A particle in a convex heptagon

The vertices are A(0, 0), B(2, 0), C(9, 1), D(9, 4), E(7, 5), F(3, 5) and G(1, 4). Bound the lowest eigenvalue λ of the continuum −∇² with hard walls.

Bounds are rounded outwards (lower ones down, upper ones up), and mean energies are rounded up. Gaps and errors come from the printed bounds.

Each side has a linear function d that vanishes on it, and a point's distance from it is d/|∇d|.

side | function | length | value at (5, 3) | length/distance
AB | d₁ = y | 2 | 3 | 2/3
BC | d₂ = 7y + 2 − x | 5√2 | 18 | 25/9
CD | d₃ = 9 − x | 3 | 4 | 3/4
DE | d₄ = 17 − x − 2y | √5 | 6 | 5/6
EF | d₅ = 5 − y | 4 | 2 | 2
FG | d₆ = x + 7 − 2y | √5 | 6 | 5/6
GA | d₇ = 4x − y | √17 | 17 | 1

The area is S = 36.5, the perimeter P = 24.666, and the last column adds up to Q = 8.8611. As d₂ + 5d₅ + d₆ = 34, the inradius is R ≤ 34/(5√2 + 5 + √5) ≤ 2.377. With j = 2.4048255… the first zero of J₀, the classical inequalities for convex regions give:

name | inequality | bound
Hersch | λ ≥ (π/2R)² | 0.4366
Makai | λ ≥ (πP/4S)² | 0.2817
Faber–Krahn | λ ≥ πj²/S | 0.4977
Pólya–Szegő | λ ≤ j²Q/2S | 0.7020
Pólya | λ ≤ (πP/2S)² | 1.127

Next, |∇ψ|² = (∂yψ)² + (∂xψ)². The longest chords in these directions are (34/7)×(0, 1) (between F and (3, 1/7)) and (35/4)×(1, 0) (between C and (1/4, 1)). On a chord t×v, the squared derivative along v costs at least π²/t², so λ ≥ π²(49/1156 + 16/1225) ≥ 0.5472.

Barta's bound is the infimum of −∇²φ/φ for a positive φ. With φ = d₁^0.2 d₂^0.8 d₃^0.9 d₅^0.9 d₆^0.1 d₇^0.9 that ratio is

0.16/d₁² + 8/d₂² + 0.09/d₃² + 0.09/d₅² + 0.45/d₆² + 1.53/d₇² − 2.24/(d₁d₂) + 0.36/(d₁d₅) + 0.08/(d₁d₆) + 0.36/(d₁d₇) − 1.44/(d₂d₃) + 10.08/(d₂d₅) + 2.4/(d₂d₆) + 15.84/(d₂d₇) + 0.18/(d₃d₆) + 6.48/(d₃d₇) − 0.36/(d₅d₆) − 1.62/(d₅d₇) − 1.08/(d₆d₇).

Exact Bernstein coefficients on 14 triangles show it to be at least 0.458. At (4, 3), where d = (3, 19, 5, 7, 2, 5, 13), it is 0.4598. This bound is below Faber–Krahn's.

Crouzeix–Raviart elements prove λ₂ ≥ 1.08, so Temple's bound is mean − variance/(1.08 − mean). The trial states are d₁d₂d₃d₄d₅d₆d₇ times a polynomial. The mean energy and variance below belong to the polynomial that is best for Temple, and Rayleigh's upper bound has its own.

degree | terms | mean | variance | Temple | Rayleigh | gap/Rayleigh | time
0 | 1 | 0.7366 | 0.543 | no bound | 0.7366 | – | 7 ms
1 | 3 | 0.7185 | 0.424 | no bound | 0.7061 | – | 7 ms
2 | 6 | 0.6730 | 0.325 | no bound | 0.6504 | – | 9 ms
4 | 15 | 0.6756 | 0.2175 | 0.1377 | 0.6352 | 78% | 20 ms
6 | 28 | 0.6787 | 0.1481 | 0.3096 | 0.6313 | 51% | 20 ms
8 | 45 | 0.6773 | 0.11715 | 0.3863 | 0.6300 | 39% | 40 ms

Lehmann–Goerisch with 1021 quintic finite-element functions gives 0.6286325 ≤ λ ≤ 0.6286331. Measured from the latter, Temple's error at degree 8 is about 180 times Rayleigh's. At B, with 171.9°, ψ grows as r^1.05, but these polynomials as r².